Quantum bond vibrations in a C₁₆H₁₂ skeleton with two five-membered rings and one six-membered ring

In a Su–Schrieffer–Heeger model without Coulomb terms, 16 π electrons in all, each of spin ½, move on 16 carbon atoms, bonded along 1–2–3–4–5–6–1, 4–7–8–9–10–11–12–13–14–15–16–12, 7–11. The one-electron matrix h has −t on each of the 18 bonds, and each t is the coordinate of its own untruncated oscillator, with the potential (t − 1)²/κ and the quantum ω. In units of an unstrained bond's hopping, κ = 0.5 and ω = 0.05. Enclose the ground energy E, counted from the free oscillators' zero-point energy.

Bounds are rounded outwards (lower ones down, upper ones up), and both terms of a bond's energy are rounded so as to lower it. The tables' gaps come from the printed numbers.

At t = 1, det(x + h) = (x − 1)²(x + 1)(x + 2)(x² + x − 1)(x¹⁰ − 2x⁹ − 11x⁸ + 21x⁷ + 40x⁶ − 71x⁵ − 56x⁴ + 90x³ + 20x² − 34x + 6). The occupied Hückel levels are −2.416, −2.084, −1.826, −1.200, −1.000, −1.000, −0.618, −0.476, which give −21.240. A Lewis structure that doubles 1–6, 2–3, 4–5, 7–8, 9–10, 11–12, 13–14, 15–16, at t = 1.5, gives E ≤ −8·2.5 = −20.

At any geometry the electrons' energy is at least −tr|X|, with X = h − μ, and tr|X| ≤ tr(A + XA⁻¹X)/2 for every matrix A > 0. That is quadratic in the t's, so H lies above a set of softened harmonic oscillators. For μ = 0 and a diagonal A, each atom adds −A/2. A bond gains −ct², with c the mean of 1/A on its two atoms, and its ground energy is −c/(1 − κc) + (ω/2)(√(1 − κc) − 1).
A = 2, as in McClelland's bound, gives E ≥ −16·1 − 18(0.6667 + 0.0034) = −28.0618. Better, take A = 1.9 on the twelve atoms with two bonds and 2.3 on the four atoms with three bonds:
nine bonds of type 2–2: c = 10/19, 1 − κc = 14/19, energy −0.7143 − 0.0036
six bonds of type 2–3: c = 210/437, 1 − κc = 332/437, energy −0.6326 − 0.0033
three bonds of type 3–3: c = 10/23, 1 − κc = 18/23, energy −0.5556 − 0.0029
So E ≥ −(12·1.9 + 4·2.3)/2 − 9·0.7179 − 6·0.6359 − 3·0.5585 = −27.952.

From above, relaxing the bonds to t = 1 + κp, with p the bond order, moves the levels to −3.07, −2.71, −2.38, −1.57, −1.34, −1.27, −0.95, −0.72, at an elastic cost of 3.412. From the unrounded levels, that determinant gives E ≤ −24.606, and mixing in states with one phonon and one electron–hole pair gives E ≤ −24.632 (40 ms). The unrounded levels' HOMO–LUMO gap goes from 0.236 to 0.623. The tables give upper minus lower bound relative to the upper bound's gain over Hückel, here 3.392. The choice A = |X|, with μ at the Fermi level, makes the inequality exact at one geometry. At the relaxed one its diagonal is 1.74, 1.79, 1.71, 2.05, 1.71, 1.79, 1.91, 1.60, 1.68, 1.62, 1.91, 1.93, 1.63, 1.66, 1.66, 1.63. The first two rows are worked above, and each later bound is a separate certificate with a full matrix A.
A | E ≥ | gap
a number | −28.0618 | 101%
by number of bonds | −27.952 | 98%
|X| with every t ≈ 1.29 | no bound: the oscillators are unstable | undefined
|X| at the relaxed geometry | −24.743 | 3.3%
optimized (70 ms) | −24.740 | 3.2%

At the relaxed geometry the comparison potential touches the true one and is convex, so for classical nuclei that geometry is the global minimum (to 10⁻⁶ in energy). The optimized A leaves frequencies of 0.43 to 0.87 times ω. Against the determinant it loses 0.134, 2.0% of that in the potential's minimum and 98.0% in zero-point energy, while the phonon admixture gains 0.026. Uncertified:
bonds | Hückel p | relaxed t | mean t in the lower bound
1–2, 1–6 | 0.65 | 1.33 | 1.33
2–3, 5–6 | 0.68 | 1.34 | 1.34
3–4, 4–5 | 0.59 | 1.31 | 1.30
4–7 | 0.43 | 1.19 | 1.19
7–8 | 0.74 | 1.39 | 1.37
7–11 | 0.33 | 1.16 | 1.17
8–9 | 0.48 | 1.21 | 1.23
9–10 | 0.76 | 1.41 | 1.39
10–11 | 0.47 | 1.20 | 1.21
11–12 | 0.66 | 1.36 | 1.34
12–13, 12–16 | 0.42 | 1.19 | 1.20
13–14, 15–16 | 0.80 | 1.42 | 1.41
14–15 | 0.44 | 1.19 | 1.20

one change | range of relaxed t | E ≥, relaxed A | E ≥, optimized A | E ≤ | gap
ω = 0.03 | as above | −24.689 | −24.687 | −24.622 | 1.9%
ω = 0.3 | as above | −25.422 | −25.333 | −24.738 | 17%
ω = 0.5 | as above | −25.964 | −25.751 | −24.806 | 27%
ω = 1 | as above | −27.321 | −26.673 | −24.938 | 47%
κ = 0.1 | 1.03 to 1.08 | −21.945 | −21.944 | −21.913 | 4.6%
κ = 0.2 | 1.07 to 1.16 | −22.646 | −22.644 | −22.588 | 4.2%
κ = 0.3 | 1.10 to 1.25 | −23.345 | −23.342 | −23.267 | 3.7%
κ = 1.2 | 1.36 to 2.07 | unstable | −29.680 | −29.501 | 2.2%
κ = 1.5 | 1.43 to 2.36 | unstable | −31.837 | −31.627 | 2.0%